Sturmian bounds for H₇⁶⁺ as a piece of the square lattice

Nuclei 1–7, each of charge 1, are fixed in the xy plane at (0,0), (1,0), (1,1), (1,2), (2,2), (3,2) and (3,3), in units of 0.5. An electron in ℝ³, at distances r₁, …, r₇ from them, has H = −½Δ − 1/r₁ − … − 1/r₇ in atomic units. We enclose its ground energy E.

Bounds are rounded outwards (lower ones down, upper ones up), and the ratios Mv/v up for E's lower bound and down for its upper one. Gaps and percentages of −E come from the printed bounds.

The point group C₂v makes the sites within {1,7}, {2,6} and {3,5} equivalent. The table gives the distances Rᵢⱼ, the potential of the other charges Zⱼ, and ⟨H⟩ (rounded up) in each nucleus's own 1s orbital. Distances, overlaps and matrices are shown rounded, but used unrounded.
site | to 1 | to 2 | to 3 | to 4 | to 5 | to 6 | to 7 | Σ Zⱼ/Rᵢⱼ | 1s energy
1 | 0 | 0.5 | 0.707 | 1.12 | 1.41 | 1.80 | 2.12 | 6.04 | −4.48
2 | 0.5 | 0 | 0.5 | 1 | 1.12 | 1.41 | 1.80 | 7.16 | −4.83
3 | 0.707 | 0.5 | 0 | 0.5 | 0.707 | 1.12 | 1.41 | 8.43 | −5.24
4 | 1.12 | 1 | 0.5 | 0 | 0.5 | 1 | 1.12 | 7.79 | −5.13
Site 3 gives E ≤ −5.24, and merging all 7 units of charge gives E ≥ −24.5.

In the inner product of −½Δ + k²/2, k/rᵢ = Σₙ Pᵢₙ/n, where Pᵢₙ projects on the n² Sturmians of shell n about site i (hydrogen orbitals, all with exponent k). So H ≥ −k²/2 exactly when K = Σ ZᵢPᵢₙ/n is at most k (Birman–Schwinger). Past shell N, replacing 1/n by 1/(N+1) raises K and gives a lower bound on E, while replacing it by 0 gives an upper bound. As Σₙ Pᵢₙ = 1, either leaves a finite matrix.

For N = 1, K ≤ 3.5 + ½Σ ZᵢPᵢ₁, and that sum's nonzero eigenvalues are those of Mᵢⱼ = S(Rᵢⱼ)Zⱼ, with the overlap S(R) = (1+kR)e^(−kR). For a positive v, the top one lies between the least and greatest (Mv)ᵢ/vᵢ (Collatz–Wielandt). At k = 4.5, S(0.5) = 0.343, S(0.707) = 0.174, S(1) = 0.061, S(1.12) = 0.039, S(1.41) = 0.013, S(1.80) = 0.0027 and S(2.12) = 0.00075. Here are M, with its columns summed over equivalent sites, and a v:
M | 1,7 | 2,6 | 3,5 | 4 | v | Mv/v
1 | 1.001 | 0.345 | 0.186 | 0.039 | 2 | 1.970
2 | 0.345 | 1.013 | 0.382 | 0.061 | 3 | 1.834
3 | 0.186 | 0.382 | 1.174 | 0.343 | 4 | 1.896
4 | 0.079 | 0.122 | 0.685 | 1 | 4 | 1.817
So K ≤ 3.5 + 1.970/2 ≤ 4.5, and E ≥ −10.125.
For the upper bound, K ≥ Σ ZᵢPᵢ₁. At k = 2.8, S(0.5) = 0.592, S(0.707) = 0.411, S(1) = 0.231, S(1.12) = 0.180, S(1.41) = 0.095, S(1.80) = 0.039 and S(2.12) = 0.018. Here are M, with its columns summed over equivalent sites, and a v:
M | 1,7 | 2,6 | 3,5 | 4 | v | Mv/v
1 | 1.018 | 0.631 | 0.506 | 0.180 | 4 | 2.836
2 | 0.631 | 1.095 | 0.772 | 0.231 | 5 | 2.803
3 | 0.506 | 0.772 | 1.411 | 0.592 | 6 | 2.984
4 | 0.361 | 0.462 | 1.184 | 1 | 6 | 2.809
So K reaches 2.803 ≥ 2.8, and E ≤ −3.92.

More shells, with k tuned, give these bounds in interval arithmetic. Only functions invariant under C₂v are needed, as the ground state is positive.
N | functions | tail 7/(N+1) | lower | upper | gap/(−E) | time
1 | 4 | 7/2 | −9.89 | −4.04 | 77% | 60 ms
2 | 15 | 7/3 | −8.02 | −5.99 | 27% | 40 ms
3 | 37 | 7/4 | −7.70 | −7.04 | 8.7% | 40 ms
4 | 73 | 7/5 | −7.62 | −7.41 | 2.8% | 70 ms
6 | 202 | 1 | −7.590 | −7.547 | 0.57% | 0.1 s
8 | 430 | 7/9 | −7.584 | −7.568 | 0.21% | 0.4 s
12 | 1295 | 7/13 | −7.5802 | −7.5761 | 0.054% | 3.1 s
14 | 1988 | 7/15 | −7.5797 | −7.5770 | 0.036% | 5.2 s
From N = 8 to 14 the gap falls like N^−3.2. The upper bound passes site 3's −5.24 by N = 2. An uncertified Ritz calculation in 337 Gaussians gives −7.5785.

A cut only misprices the weight beyond it. Here, uncertified, are the N = 14 trial state's weights ⟨Pᵢₙ⟩ in percent, the Gaussians' ⟨1/rᵢ⟩ = −∂E/∂Zᵢ, and the same derivative of the N = 2 lower bound.
site | n=1 | 2 | 3 | 4 | 5 | n>5 | ⟨1/rᵢ⟩ | at N=2
1 | 8.8 | 25.5 | 32.0 | 19.9 | 7.6 | 6.2 | 1.03 | 1.28
2 | 19.4 | 34.8 | 28.3 | 11.6 | 3.0 | 2.9 | 1.30 | 1.52
3 | 48.4 | 35.1 | 12.7 | 2.1 | 0.8 | 0.9 | 1.84 | 2.01
4 | 41.9 | 44.0 | 10.5 | 2.2 | 0.7 | 0.7 | 1.77 | 1.90
So ⟨−½Δ⟩ ≈ −7.578 + 2×1.03 + 2×1.30 + 2×1.84 + 1.77 ≈ 2.5. Cutting only some sites from 8 shells to 2 drops the lower bound from −7.584 to −7.801 for {1,7} (2.9% of −E), −7.695 for {2,6} (1.5%), −7.611 for {3,5} (0.36%) and −7.596 for {4} (0.16%).

Changing the charge of {1,7}, at N = 8:
charge | E
0.25 | [−6.0761, −6.0676]
0.5 | [−6.571, −6.560]
0.75 | [−7.073, −7.060]
1 | [−7.584, −7.568]
1.25 | [−8.104, −8.085]
1.5 | [−8.637, −8.612]
E is concave in it, with slope −2⟨1/r₁⟩. So the chords from 1 to 0.5 and 1.5 prove 0.99 ≤ ⟨1/r₁⟩ ≤ 1.07.